Using the spin of an open shell in a 2-RDM bound: 5 electrons in 6 orbitals of TiSF

TiSF, linear at the metal. It lies along z. Bond lengths in Å: Ti–S 2.09. We keep 5 electrons in 6 localized ROHF/def2-SVP orbitals of the doublet, and freeze the other 42. Filled in the mean field: 1 = πx(Ti–S), 2 = πy(Ti–S). Half filled: 3 = dxy(Ti). Empty: 4 = sd(Ti), 5 = πx*(Ti–S), 6 = πy*(Ti–S).

H = Σ h_pq E_pq + ½ Σ (pq|rs)(E_pq E_rs − δ_qr E_ps), where E_pq = a_p†a_q + b_p†b_q, and a and b annihilate up and down electrons. Our bounds are for this finite model, defined by these rounded integrals, with h_pq = h_qp, (pq|rs) = (qp|rs) = (rs|pq) and all others zero. All energies are in millihartree.
h11 = −1744, h22 = −1744, h33 = −1666, h44 = −1354, h55 = −1593, h66 = −1593, h15 = −29, h26 = −29
(11|11) = 405, (11|22) = 366, (11|33) = 287, (11|44) = 242, (11|55) = 316, (11|66) = 302, (22|22) = 405, (22|33) = 287, (22|44) = 242, (22|55) = 302, (22|66) = 316, (33|33) = 700, (33|44) = 415, (33|55) = 567, (33|66) = 567, (44|44) = 324, (44|55) = 377, (44|66) = 377, (55|55) = 549, (55|66) = 510, (66|66) = 549
(12|12) = 19, (13|13) = 4, (14|14) = 6, (15|15) = 66, (16|16) = 5, (23|23) = 4, (24|24) = 6, (25|25) = 5, (26|26) = 66, (34|34) = 18, (35|35) = 23, (36|36) = 23, (45|45) = 8, (46|46) = 8, (56|56) = 19
(11|15) = −38, (11|26) = −28, (22|15) = −28, (22|26) = −38, (33|15) = 121, (33|26) = 121, (44|15) = 63, (44|26) = 63, (55|15) = 97, (55|26) = 87, (66|15) = 87, (66|26) = 97
(12|16) = −5, (12|25) = −5, (12|34) = 4, (12|56) = 7, (13|24) = 2, (13|35) = 8, (14|23) = 2, (14|45) = 2, (15|26) = 55, (16|25) = 5, (16|34) = 3, (16|56) = 5, (23|36) = 8, (24|46) = 2, (25|34) = 3, (25|56) = 5, (34|56) = 8, (35|46) = −1, (36|45) = −1

How cheaply can we narrow the window on the energy E of the lowest doublet, and how much comes from its spin alone? The variational 2-RDM (two-electron reduced density matrix) lower bound, or bootstrap, is a semidefinite program. Its unknowns are the one- and two-body moments (expectation values), and it minimizes ⟨H⟩ under conditions that the true state meets. The moments that it finds, the minimizer, need not be those of any state. They can be taken real, and averaged over spin rotations and the changes of orbitals' signs that leave H unchanged. For an open shell, averaging over rotations makes the program smaller but the bound weaker. We start with the sum rules ⟨N⟩ = 5, ⟨E_pq N⟩ = 5⟨E_pq⟩ and ⟨S²⟩ = ¾, and with ⟨O†O⟩ ≥ 0 for every O that removes two electrons (the P condition), adds two (Q) or moves one (G). Our plan from the start is to take the state with Sz = S in place of the average over rotations. In the first step we compare that with some cheap conditions, and then we set a target for the gap. At each later step we try further conditions, going on to larger ones, up to a limit, if none gains much. We shortlist them by their results, and from that list keep the cheapest that meets the target, or else the cheapest that gains at least half as much as the best.

For orbital 1, say, α1 = a1†a1, β1 = b1†b1, α1′ = 1 − α1, n1 = E11, m1 = 2 − n1, q1 = n1 − 1, S1 is its spin, and s1 and d1 project on single and double occupation. A configuration lists the number of electrons in each orbital. The upper bound comes from a trial state, here the lowest doublet eigenvector, at −5299.409. Its main configurations, with their weights rounded down, are 221000 92.1%, 111011 2.6%, 121010 1.3%, 211001 1.3%, 021020 0.96%, 201002 0.96%. Numbers are computed in floating point unless they are called proved. Proved bounds are rounded outwards. Unproved energies and gains can be off by 1 in their last digit, as we round them so that they add up. Working uses the printed numbers, an expectation value given without working uses the unrounded moments, and a 0 may be a small number rounded.

Step 1. P, Q and G give −5304.836, which leaves a gap of 5.427. We show a few of the moments, rounded, in units of 10⁻⁴. We mostly pick ones that differ a lot from the trial state's, or that a test below depends on.
moment | meaning | trial state | minimizer
q3 | excess electrons in dxy(Ti) | −17 | −409
s3 | dxy(Ti) singly occupied | 9982 | 9588
q3n5 | excess electrons in dxy(Ti) times electrons in πx*(Ti–S) | −9 | −549
q3n6 | excess electrons in dxy(Ti) times electrons in πy*(Ti–S) | −9 | −549
S1·S4 | spin correlation of πx(Ti–S) and sd(Ti) | −1 | 27
S2·S4 | spin correlation of πy(Ti–S) and sd(Ti) | −1 | 27
E51E62 | electrons from πx(Ti–S) to πx*(Ti–S) and from πy(Ti–S) to πy*(Ti–S) | −2918 | −3225
Against the trial state, the minimizer changes the terms of H that move no electrons by +0.38. Among the others, it saves most on moving two electrons from πx(Ti–S) and πy(Ti–S) to πx*(Ti–S) and πy*(Ti–S) (−3.30), then a pair from πx(Ti–S) to πx*(Ti–S) (−2.54), then a pair from πy(Ti–S) to πy*(Ti–S) (−2.54).

In this step we search separately for inequalities that involve the total spin, and reserve up to two numbered tests for them, even if other kinds of test promise more. To find the other numbered tests, we scan thousands of simple inequalities and equations at the minimizer, and pick a few that it breaks, favouring short ones with a large estimated gain. For contrast, we sometimes add one that it meets.

(1) While sd(Ti) holds one electron, the other orbitals have spin 0 or 1, to make ½ in all. Then S4·S = ½(S² + S4² − (S − S4)²) is ¾ or −¼. So S4·S ≤ ¾ s4.
⟨S4·S⟩ = ⟨¾ s4 + S1·S4 + S2·S4 + S3·S4 + S4·S5 + S4·S6⟩ = ¾(382) + 27 + 27 + (−6) + 27 + 27 = 388.5
⟨¾ s4 − S4·S⟩ = ¾(382) − 388.5 = −102, which is impossible. The trial state gives 0.6.

(2) Let T = S3 + S4, the spin of dxy(Ti) and sd(Ti), and R = S − T. They must couple to spin ½, so T·S = ½(S² + T² − R²) is 0 if T² = 0, and otherwise has these ranges: T² = ¾, −¼ to ¾; T² = 2, −½ to 1. So T² − T·S ≥ 0.
⟨T·R⟩ = ⟨S1·S3 + S2·S3 + S3·S5 + S3·S6 + S1·S4 + S2·S4 + S4·S5 + S4·S6⟩ = −98 + (−98) + 40 + 40 + 27 + 27 + 27 + 27 = −8
With T·S = T² + T·R, ⟨T² − T·S⟩ = ⟨−T·R⟩ = 8, so it holds. The trial state gives 106.

(3) X = 2 q3 + n5 + n6 takes integer values, so X² ≥ X.
⟨X⟩ = ⟨2 q3 + n5 + n6⟩ = 2(−409) + 769 + 769 = 720
⟨X²⟩ = ⟨4 + n5 + n6 − 4 s3 + 2 d5 + 2 d6 + 4 q3n5 + 4 q3n6 + 2 n5n6⟩ = 40000 + 769 + 769 − 4(9588) + 2(158) + 2(158) + 4(−549) + 4(−549) + 2(410) = 246
⟨½X(X − 1)⟩ = ½(246) − ½(720) = −237, which is impossible. The trial state gives 589.

Erdahl's T1 condition is ⟨O†O + OO†⟩ ≥ 0 for any sum O of products of three annihilators. The three-body terms cancel. T2 is like T1, but for products of a creator followed by two annihilators. Braces limit O to some orbitals. Three sets in braces give the orbitals for each of O's three factors. Doublet or quartet limits O to that spin. We can ask that a few orbitals have a positive reduced density matrix, with only the electron numbers and spins that the other orbitals can complete. Its higher moments are new unknowns, shared with any other condition on those orbitals.
A condition's cost is its number of Lagrange multipliers: one for an equation or inequality, and r(r + 1)/2 for each spin block with r rows, which makes 2034 for P, Q and G. Its least eigenvalue is that of its matrix at the current minimizer, in the moments' units, with a row for each distinct product of operators. Its gain is the rise in the bound when we add it and solve again. A density matrix has a row for each allowed state. Higher moments are chosen to make the least eigenvalue as large as possible, even where kept conditions share them.
Instead of averaging over rotations, we can take the member |ψ⟩ of the multiplet with Sz = S. Its up and down moments are then separate unknowns, the sum rules say that N↑ − 3, N↓ − 2 and S₊ = Σ a_p†b_p annihilate it, and each block has one change in Sz instead of one spin.
To search for good orbitals for a type of condition, we estimate the gains of many choices, solve with up to three of the most promising, and list the best. Other candidates may just take the orbitals of a numbered test. In all we solve with 15 conditions, and list 9.
condition | cost | least eigenvalue | gain
(1) alone | 1 | – | 0.144
(1) for every choice of orbitals | 6 | – | 0.144
(3) for every choice of orbitals | 60 | – | 0.339
density matrix of {3,5,6} | 104 | −1.8 | 0.340
T1 on {1,2,4,5} | 220 | −36 | 0.180
quartet T2 on {1,3,4,5} | 300 | −17 | 0.041
doublet T2 on {3,4}†{1,5}{1,2,5,6} | 300 | −80 | 0.501
T2 on {3,4}†{1,2,6}{2,5,6} | 484 | −86 | 0.592
P, Q and G for Sz = S | 5772 | – | 1.398
Taking Sz = S gains most in this table, but we put a low cap on the others' cost. Adding all of T1 instead would gain 1.243 at a cost of 2695. As planned, we take Sz = S from now on, and the gap falls to 4.029. We set a target of 0.3.

Step 2.
moment | meaning | trial state | minimizer
n4 | electrons in sd(Ti) | 23 | 374
m1n4 | holes in πx(Ti–S) times electrons in sd(Ti) | 14 | 502
m1q3 | holes in πx(Ti–S) times excess electrons in dxy(Ti) | −9 | −490
α3 − β3 | spin density of dxy(Ti) | 9841 | 9523
α4 − β4 | spin density of sd(Ti) | 17 | 355

The negative eigenvalues of the whole T1 matrix, over spin orbitals, add up to −1615 in those units, with most weight on products of the orbitals 124 (28%), 356 (23%), 114 (6%) and 224 (6%). Those of T2 add up to −8939, led by 5†24 (5%), 6†14 (5%), 4†56 (5%) and 5†14 (5%).

(4) X = m1 + m2 + 2 q3 takes integer values, so X² ≥ X.
⟨X⟩ = ⟨m1 + m2 + 2 q3⟩ = 754 + 754 + 2(−361) = 786
⟨X²⟩ = ⟨4 − 3 α1′ − 3 β1′ − 3 α2′ − 3 β2′ − 4 α3 − 4 β3 + 2 α1′β1′ + 2 α1′α2′ + 2 β1′α2′ + 2 α1′β2′ + 2 β1′β2′ + 4 α1′α3 + 4 β1′α3 + 4 α1′β3 + 4 β1′β3 + 2 α2′β2′ + 4 α2′α3 + 4 β2′α3 + 4 α2′β3 + 4 β2′β3 + 8 α3β3⟩ = 40000 − 3(402) − 3(352) − 3(402) − 3(352) − 4(9581) − 4(58) + 2(147) + 2(88) + 2(105) + 2(105) + 2(79) + 4(158) + 4(74) + 4(1) + 4(31) + 2(147) + 4(158) + 4(74) + 4(1) + 4(31) + 8(0) = 374
⟨½X(X − 1)⟩ = ½(374) − ½(786) = −206, which is impossible. The trial state gives 593. Mixing in 206/799 ≈ 26% of the trial state would repair it, so alone it can close at most that much of the gap.

(5) X = α1′ + β1′ + α2′ + β2′ + α3 − α4 − 1 takes integer values, so X(X − 1) ≥ 0.
⟨½X(X − 1)⟩ = ⟨1 − α1′ − β1′ − α2′ − β2′ − α3 + 2 α4 + α1′β1′ + α1′α2′ + β1′α2′ + α1′β2′ + β1′β2′ + α1′α3 + β1′α3 − α1′α4 − β1′α4 + α2′β2′ + α2′α3 + β2′α3 − α2′α4 − β2′α4 − α3α4⟩ = 10000 − 402 − 352 − 402 − 352 − 9581 + 2(365) + 147 + 88 + 105 + 105 + 79 + 158 + 74 − 244 − 249 + 147 + 158 + 74 − 244 − 249 − 0 = −210, which is impossible. The trial state gives 584. So alone it can close at most 210/794 ≈ 26% of the gap.

T2′ extends T2 by letting each of its two squares add its own single annihilators, on any of the same orbitals, to O. Spin-resolved P, Q and G count only the part of O|ψ⟩ whose spin equals its Sz = M ≥ 0. With O′ = [S₊, O] and O″ = [S₊, O′], its squared norm is ⟨O†O⟩ − ⟨O′†O′⟩/(2M + 2) + ⟨O″†O″⟩/(2(2M + 2)(2M + 3)). The quadrupole sum rules say that all two-body operators of spin 2 have zero expectation in a doublet.
We solve with 17 conditions, and list 12. From a long list like this one we also drop some at random, but never the best of all.
condition | cost | least eigenvalue | gain
(4) alone | 1 | – | 0.361
(5) alone | 1 | – | 0.388
(4) for every choice of orbitals | 60 | – | 0.361
T2 on {3,4} | 116 | −2.9 | 0.003
quadrupole sum rules | 120 | – | 0.159
T1 on {4}{1,2,5}{1,2,5} | 168 | −105 | 0.280
T2′ on {3}†{1,5}{2,6} | 526 | −115 | 0.685
T2 on {3,4}†{1,6}{2,5} | 672 | −107 | 0.612
spin-resolved P | 786 | −8.5 | 0.056
spin-resolved Q | 786 | −1.5 | 0.000
density matrices of {1,3,5}, {1,4,5}, {2,3,6} and {2,4,6} | 872 | – | 0.795
spin-resolved G | 3294 | −20 | 0.185
We keep T2′ on {3}†{1,5}{2,6}, and the gap falls to 3.344.

Step 3.
moment | meaning | trial state | minimizer
q3 | excess electrons in dxy(Ti) | −17 | −477
s3 | dxy(Ti) singly occupied | 9982 | 9522
α3 − β3 | spin density of dxy(Ti) | 9841 | 9388
α4 − β4 | spin density of sd(Ti) | 17 | 460
E51E62 | electrons from πx(Ti–S) to πx*(Ti–S) and from πy(Ti–S) to πy*(Ti–S) | −2918 | −3136

The negative eigenvalues of T1 add up to −772, led by 124 (14%), 135 (11%), 236 (11%) and 145 (11%). Those of T2 add up to −4984, led by 5†15 (4%), 6†26 (4%), 3†35 (3%) and 3†36 (3%).

(6) In a doublet, the spins of πx*(Ti–S) and πy*(Ti–S) are correlated equally along every axis, since 3 S5z S6z − S5·S6 has spin 2, which can't couple ½ to ½.
⟨3 S5z S6z − S5·S6⟩ = ⟨½ α5α6 − ½ β5α6 − ½ α5β6 + a5†b6†b5a6 + ½ β5β6⟩ = ½(89) − ½(106) − ½(106) + 7 + ½(66) = −21.5, which is impossible.

We solve with 26 conditions, and list 12.
condition | cost | least eigenvalue | gain
quadrupole sum rules | 120 | – | 0.264
T2 on {1,5}†{4}{2,6} | 176 | −26 | 0.029
T1 on {2,6}{3,4}{2,5,6} | 548 | −49 | 0.262
T1 on {1,3,4,5} | 620 | −21 | 0.009
spin-resolved P | 786 | −7.4 | 0.065
spin-resolved Q | 786 | −1.0 | 0.000
T2 on {3,4}†{1,2,5,6}{1,2,5,6} | 2136 | −63 | 0.288
spin-resolved G | 3294 | −17 | 0.137
T1 on {1,2,3}{1,2,4}{1,2,5,6} | 3694 | −67 | 0.479
all of T1 | 8610 | −76 | 0.663
T2 on {1,2,3,5,6}†{1,2,6}{2,3,6} | 11030 | −118 | 1.254
T2 on {1,5,6}†{3,5,6}{1,2,4,5,6} | 14442 | −53 | 0.268
The last addition has raised the gain of the quadrupole sum rules from 0.159 to 0.264. We keep all of T1, and the gap falls to 2.681.

Step 4.
moment | meaning | trial state | minimizer
n4 | electrons in sd(Ti) | 23 | 540
q3 | excess electrons in dxy(Ti) | −17 | −511
α3 − β3 | spin density of dxy(Ti) | 9841 | 9360
α4 − β4 | spin density of sd(Ti) | 17 | 529
E51E62 | electrons from πx(Ti–S) to πx*(Ti–S) and from πy(Ti–S) to πy*(Ti–S) | −2918 | −3139
Against the trial state, the minimizer changes the terms of H that move no electrons by −3.42. Among the others, it saves most on moving two electrons from πx(Ti–S) and πy(Ti–S) to πx*(Ti–S) and πy*(Ti–S) (−2.45), then a pair from πx(Ti–S) to πx*(Ti–S) (−1.50), then a pair from πy(Ti–S) to πy*(Ti–S) (−1.50).

The negative eigenvalues of T2 add up to −2431, led by 5†15 (9%), 6†26 (9%), 3†35 (5%) and 3†36 (5%).

(7) In a doublet, the spins of dxy(Ti) and πx*(Ti–S) are correlated equally along every axis, since S3·S5 − 3 S3z S5z has spin 2, which can't couple ½ to ½.
⟨S3·S5 − 3 S3z S5z⟩ = ⟨−½ α3α5 + ½ β3α5 + ½ α3β5 − a3†b5†b3a5 − ½ β3β5⟩ = −½(105) + ½(22) + ½(52) − (−10) − ½(1) = −6, which is impossible.

condition | cost | least eigenvalue | gain
quadrupole sum rules | 120 | – | 0.066
spin-resolved Q | 786 | −1.9 | 0.006
spin-resolved P | 786 | −5.6 | 0.037
density matrices of {1,3,5}, {1,4,5}, {2,3,6} and {2,4,6} | 872 | – | 0.269
spin-resolved G | 3294 | −7.3 | 0.092
T2 on {1,2,3,5,6}†{2,6}{2,3,5,6} | 7960 | −158 | 1.800
T2 on {2,3,5,6} | 8432 | −67 | 0.351
T2 on {1,2,3,5,6}†{1,2,6}{2,3,6} | 11030 | −116 | 1.507
The last addition has raised the gain of T2 on {1,2,3,5,6}†{1,2,6}{2,3,6} from 1.254 to 1.507. We keep T2 on {1,2,3,5,6}†{2,6}{2,3,5,6}, and the gap falls to 0.881.

Step 5. The unit is now 10⁻⁵.
moment | meaning | trial state | minimizer
n4 | electrons in sd(Ti) | 226 | 2066
q3 | excess electrons in dxy(Ti) | −171 | −1871
α3 − β3 | spin density of dxy(Ti) | 98414 | 96509
α4 − β4 | spin density of sd(Ti) | 169 | 1879
E51² | a pair from πx(Ti–S) to πx*(Ti–S) | −17954 | −19231

The negative eigenvalues of T2 add up to −6655, led by 5†15 (10%), 1†15 (5%), 6†26 (4%) and 5†14 (4%).

(8) In a doublet, the spins of πy(Ti–S) and πy*(Ti–S) are correlated equally along every axis, since 3 S2z S6z − S2·S6 has spin 2, which can't couple ½ to ½.
⟨3 S2z S6z − S2·S6⟩ = ⟨−½ α2′α6 + ½ β2′α6 + ½ α2′β6 + a2†b6†b2a6 − ½ β2′β6⟩ = −½(3739) + ½(1602) + ½(1208) + 1754 − ½(2637) = −29, which is impossible.

condition | cost | least eigenvalue | gain
quadrupole sum rules | 120 | – | 0.054
spin-resolved P | 786 | −8.1 | 0.004
spin-resolved Q | 786 | −4.0 | 0.002
density matrices of {1,2,3}, {1,2,4}, {1,2,5} and {1,2,6} | 872 | – | 0.001
spin-resolved G | 3294 | −33 | 0.023
T2 on {1,2,3,5,6}†{1,2,6}{2,3,6} | 11030 | 4.3 | 0.000
T2 on {1,2,3,5,6}†{1,2,5,6}{1,2,3,5,6} | 31620 | −541 | 0.645
T2′ on {1,2,3,5,6}†{1,2,5,6}{1,2,3,5,6} | 35130 | −794 | 0.711
The last addition has cut the gain of T2 on {1,2,3,5,6}†{1,2,6}{2,3,6} from 1.507 to 0.000. We keep T2 on {1,2,3,5,6}†{1,2,5,6}{1,2,3,5,6}, and the gap falls to 0.236.

That meets the target. All three spin-resolved conditions and the quadrupole sum rules, in place of our additions, would leave 3.680. Leaving out each addition in turn would lose 0.000, 0.109, 0.000 and 0.645. So T2 on {1,2,3,5,6}†{2,6}{2,3,5,6}, the costliest that the target can spare, could now be dropped, which would save 7960 and leave a gap of 0.236. For comparison, P, Q and G for Sz = S would leave 2.689 with all of T1 at a cost of 8610, or 0.027 with all of T2′ at a cost of 109632.

For the conditions that we kept, the Lagrange multipliers write H as a constant plus terms with nonnegative expectation values (a sum-of-squares certificate, too long to print). Rounding them and the trial state, checking in exact arithmetic and rounding the result outwards proves −5299.645 ≤ E ≤ −5299.408.
Evaluating the certificate in the trial state shows where the remaining gap is, rounded so as to add up: 0.011 in P, 0.009 in Q, 0.097 in G, 0.040 in all of T1 and 0.079 in T2 on {1,2,3,5,6}†{1,2,5,6}{1,2,3,5,6}. The other conditions have under 0.001 each.